The mixture A₂₀B₄ in a three-dimensional trap, with Gaussian forces

20 bosons A of mass 2 and four bosons B of mass 3 move in ℝ³, each with p²/2m + ½mx² (ħ = ω = 1). A pair at distance r has V = −0.2 exp(−r²) for AA, V = 0.1 exp(−r²) for AB and V = 0.1 exp(−r²) for BB. E is the ground-state energy.

Bounds, including those on the pairs' levels, are rounded outwards (lower ones down, upper ones up). The gap and percentages come from the printed numbers.

The total mass is 40 + 12 = 52. Post's identity makes H − 3/2 a sum of pair terms ½wp² + ½kr² + V, with k = mm′/52 and w = (m + m′)²/(52mm′). Bazley's projection certifies their levels.
pair | number | k | w | √(wk) | first order | level ≥
AA | 190 | 1/13 | 1/13 | 0.07692 | 0.1154 − 0.0707 | 0.0307
AB | 80 | 3/26 | 25/312 | 0.09615 | 0.1442 + 0.0403 | 0.1814
BB | 6 | 9/52 | 1/13 | 0.1154 | 0.1731 + 0.0465 | 0.2169
So E ≥ 1.5 + 190 × 0.0307 + 80 × 0.1814 + 6 × 0.2169 = 23.1464.

The internal kinetic energy of A₂₀ and B₄ can be reshared, since any normalized mix of pᵢ − P/N, pⱼ − P′/N′ and two species' relative momentum is conjugate to r, with P and P′ their total momenta. A share s from N bosons of total mass M gives like pairs w = 4s/M, and n unlike pairs √w = Σ√(s(N − 1)²/Mn) + √((M + M′)²/52MM′n). A gives 0.928 (was 10/13) to AA and 0.072 (was 3/13) to AB; B gives 0.729 (was 10/13) to AB and 0.271 (was 3/13) to BB (0.32 s to optimize).
pair | w, rounded down | √(wk) | first order | level ≥
AA | 0.928 × 1/10 ≥ 0.092800 | 0.08449 | 0.1267 − 0.0658 | 0.0483
AB | [√(0.072 × 361/3200) + √(0.729 × 3/320) + √(13/9600)]² ≥ 0.043929 | 0.07120 | 0.1068 + 0.0486 | 0.1512
BB | 0.271 × 1/3 ≥ 0.090333 | 0.12504 | 0.1876 + 0.0442 | 0.2294
Now E ≥ 1.5 + 190 × 0.0483 + 80 × 0.1512 + 6 × 0.2294 = 24.1494.

From above take exp(−½Σar²), with a = 0.12 for AA, 0.089 for AB and 0.15 for BB. A pair has ⟨r²⟩ = (3/2)R and ⟨exp(−r²)⟩ = (1 + R)^(−3/2), where R is its resistance in a network of conductances a. Modes within A have stiffness 20 × 0.12 + 4 × 0.089 = 2.756 and within B have stiffness 20 × 0.089 + 4 × 0.15 = 2.38. Energies are rounded up.
pair | R | (3/4)a(1/m + 1/m′) | (3/4)kR | ⟨V⟩ | all such pairs
AA | 2/2.756 ≈ 0.7257 | 0.09000 | 0.04187 | −0.08822 | 8.29350
AB | (19/20)/2.756 + (3/4)/2.38 + 1/7.120 ≈ 0.8003 | 0.05563 | 0.06926 | 0.04140 | 13.30320
BB | 2/2.38 ≈ 0.84034 | 0.07500 | 0.10909 | 0.04006 | 1.34490
With the centre of mass, E ≤ 24.4416.

So 24.1494 ≤ E ≤ 24.4416. The gap 0.2922 is 1.4% of the trial state's Σ|⟨V⟩| = 20.3, and resharing closed 77% of Post's. Gaussians of the unrounded widths overshoot the reshared levels by totals of 0.2392 for AA, 0.0503 for AB and 0.0022 for BB, leaving 0.0005 for the trial state's extra kinetic energy and rounding. Attraction wins, as E is below the free 36.

Changing only AB gives:
V for AB | A's share to AB | Post | reshared | upper
−0.1 exp(−r²) | 0.16 | 16.714 | 16.983 | 17.222
0.05 exp(−r²) | 0.09 | 21.722 | 22.484 | 22.739
0.2 exp(−r²) | 0.047 | 25.642 | 27.063 | 27.606